⁸⁵Br in the f5/2–p3/2–p1/2–g9/2 shell model with a surface delta force

⁸⁵Br is modelled as seven protons outside an inert ⁷⁸Ni core, in the finite basis of the orbits 0f5/2, 1p3/2, 1p1/2 and 0g9/2 at ε = 0, 1.1, 2.5 and 4 MeV. They interact only through the surface delta force −4πA δ(Ω₁₂), with all radial integrals set to 1 and A = 0.2 MeV. Bound the ground-state energy E, the lowest of 13,379 levels.

After allowing for any numerical error, bounds are rounded outwards (lower ones down, upper ones up). Gaps come from the printed numbers, and each set of other percentages is rounded to sum to 100%, counting any unlisted rest.

Some diagonal elements of the interaction V, in MeV:
f5/2–f5/2, J = 0, 2, 4: −0.60, −0.14, −0.06
f5/2–p3/2, J = 1…4: 0, −0.07, 0, −0.23
f5/2–p1/2, J = 2, 3: −0.24, 0
p3/2–p3/2, J = 0, 2: −0.40, −0.08
p3/2–p1/2, J = 1, 2: 0, −0.16
p1/2–p1/2, J = 0: −0.20
Between J = 0 pairs in f5/2, p3/2, p1/2, g9/2, V ≈ [−0.60, −0.49, −0.35, −0.77; −0.49, −0.40, −0.28, −0.63; −0.35, −0.28, −0.20, −0.45; −0.77, −0.63, −0.45, −1.00].

Average over all determinants of (f5/2)⁶ (p3/2)¹. Pair counts times means of the unrounded V are 15·(−0.120) for f5/2–f5/2 and 6·(−0.100) for f5/2–p3/2. With Σε = 1.1, this centroid, which E can't exceed, is about −1.30.

H is the sum over 21 pairs of V + (ε₁ + ε₂)/6, whose lowest eigenvalues are at least −1.604 (J = 0⁺), −0.506 (J = 2⁺), −0.189 (J = 4⁺) and 0.060 (J = 4⁺). So E ≥ 21·(−1.604) ≥ −33.69. By Sasaki's bound one pair state holds at most (7 − 1)/2 = 3 pairs, so filling the multiplets gives E ≥ 3·(−1.604) + 15·(−0.506) + 3·(−0.189) ≥ −12.97.

Minimizing ⟨H⟩ over two-body density matrices that obey necessary conditions gives a lower bound. Coupled to good angular momentum, the matrix has 65 entries. D, Q and G require ⟨O†O⟩ ≥ 0 for O = aa, a†a† and a†a, and T1 and T2 require ⟨O†O + OO†⟩ ≥ 0 for a†a†a† and a†a†a, in blocks labelled by the rank and parity of O. Where a row's optimum clearly violates a block not yet imposed, one is named.
conditions | blocks, largest size | E ≥ | gap | violated eigenvalue | time
D | 13, 6 | −33.67 | 1459% | G(1⁺): −2.8 | 20 ms
DQ | 26, 6 | −33.56 | 1454% | G(1⁺): −2.5 | 30 ms
DG | 29, 9 | −2.17 | 27% | Q(0⁺): −0.20 | 40 ms
DQG | 42, 9 | −2.01 | 20% | T1(1/2⁻): −0.049 | 60 ms
+T1 | 63, 16 | −1.92 | 15% | T2(5/2⁻): −0.0087 | 0.1 s
+T2 | 88, 50 | −1.85 | 12% | – | 0.9 s
From above, Hartree–Fock (0.1 s) gives −1.30 and diagonalization in the better parity sector (6,700 states, 0.2 s) gives −1.58. So −1.85 ≤ E ≤ −1.58 MeV, with the lower bound from the +T2 row, whose own certificate isn't printed. Gaps to that upper bound are shares of 2.20 MeV, the depth of V's lowest eigenvalue.

In the trial state, the DQG certificate's squares make up its gap of 0.43 MeV (G 84%, D 14%, Q 2%). Of its 16 G blocks, these matter most. Listed, from unrounded values, are the lowest eigenvalue at the DQ optimum, the MeV lost if the block is dropped, its squares' value in the trial state, and the main transitions in its leading square.
block | eigenvalue | loss | value | transitions
(1⁺) | −2.50 | 0.46 | 0.23 | 90% g9/2→g9/2, 6% f5/2→f5/2
(3⁺) | −2.50 | 0.086 | 0.02 | 93% g9/2→g9/2, 6% f5/2→f5/2
(2⁻) | −1.47 | 0.061 | 0.01 | 99% g9/2→f5/2
(2⁺) | −2.28 | 0.046 | 0.04 | 85% p1/2→f5/2, 8% p1/2→p3/2
(3⁻) | −1.47 | 0.021 | 0.02 | 68% g9/2→f5/2, 30% g9/2→p3/2
(5⁻) | −1.47 | 0.015 | 0.01 | 71% g9/2→f5/2, 27% g9/2→p3/2
(4⁻) | −1.47 | 0.012 | 0.02 | 46% g9/2→p1/2, 20% g9/2→p3/2, 19% g9/2→f5/2

The orbits' occupations (uncertified), and the number of pairs in the fullest J = 0 state, with I the total spin:
optimum | f5/2 | p3/2 | p1/2 | g9/2 | pairs | ⟨I²⟩
DQ | 3.00 | 1.66 | 0.53 | 1.81 | 21.00 | −388.2
DQG | 5.51 | 1.33 | 0.06 | 0.10 | 1.39 | 0.01
+T1 | 5.37 | 1.44 | 0.07 | 0.12 | 1.47 | 0.1
+T2 | 5.38 | 1.44 | 0.07 | 0.11 | 1.46 | 0.2
Hartree–Fock | 6.00 | 1.00 | <0.001 | 0 | 1.00 | 3.8
diagonalization | 5.83 | 1.10 | 0.02 | 0.04 | 1.06 | 3.8
The +T2 optimum is still no state, as an odd number of nucleons has ⟨I²⟩ ≥ 3/4.

The lowest level of each of these spins, with the same H, has these two lower bounds and upper bound:
I | DQG | +T2 | E ≤
1/2 | −2.00 | −1.84 | −0.47
3/2 | −1.92 | −1.75 | −1.58
5/2 | −1.77 | −1.57 | −0.78
7/2 | −1.54 | −1.29 | −0.34
9/2 | −1.24 | −0.93 | −0.34
11/2 | −0.86 | −0.48 | 0.72
13/2 | −0.41 | 0.05 | 2.31
These figures can't order I = 1/2 against I = 3/2. Above the I = 3/2 level, I = 5/2 lies at 0.01 to 0.97, I = 7/2 lies at 0.29 to 1.41 and I = 9/2 lies at 0.65 to 1.41 MeV, and I = 11/2 and 13/2 lie above it too.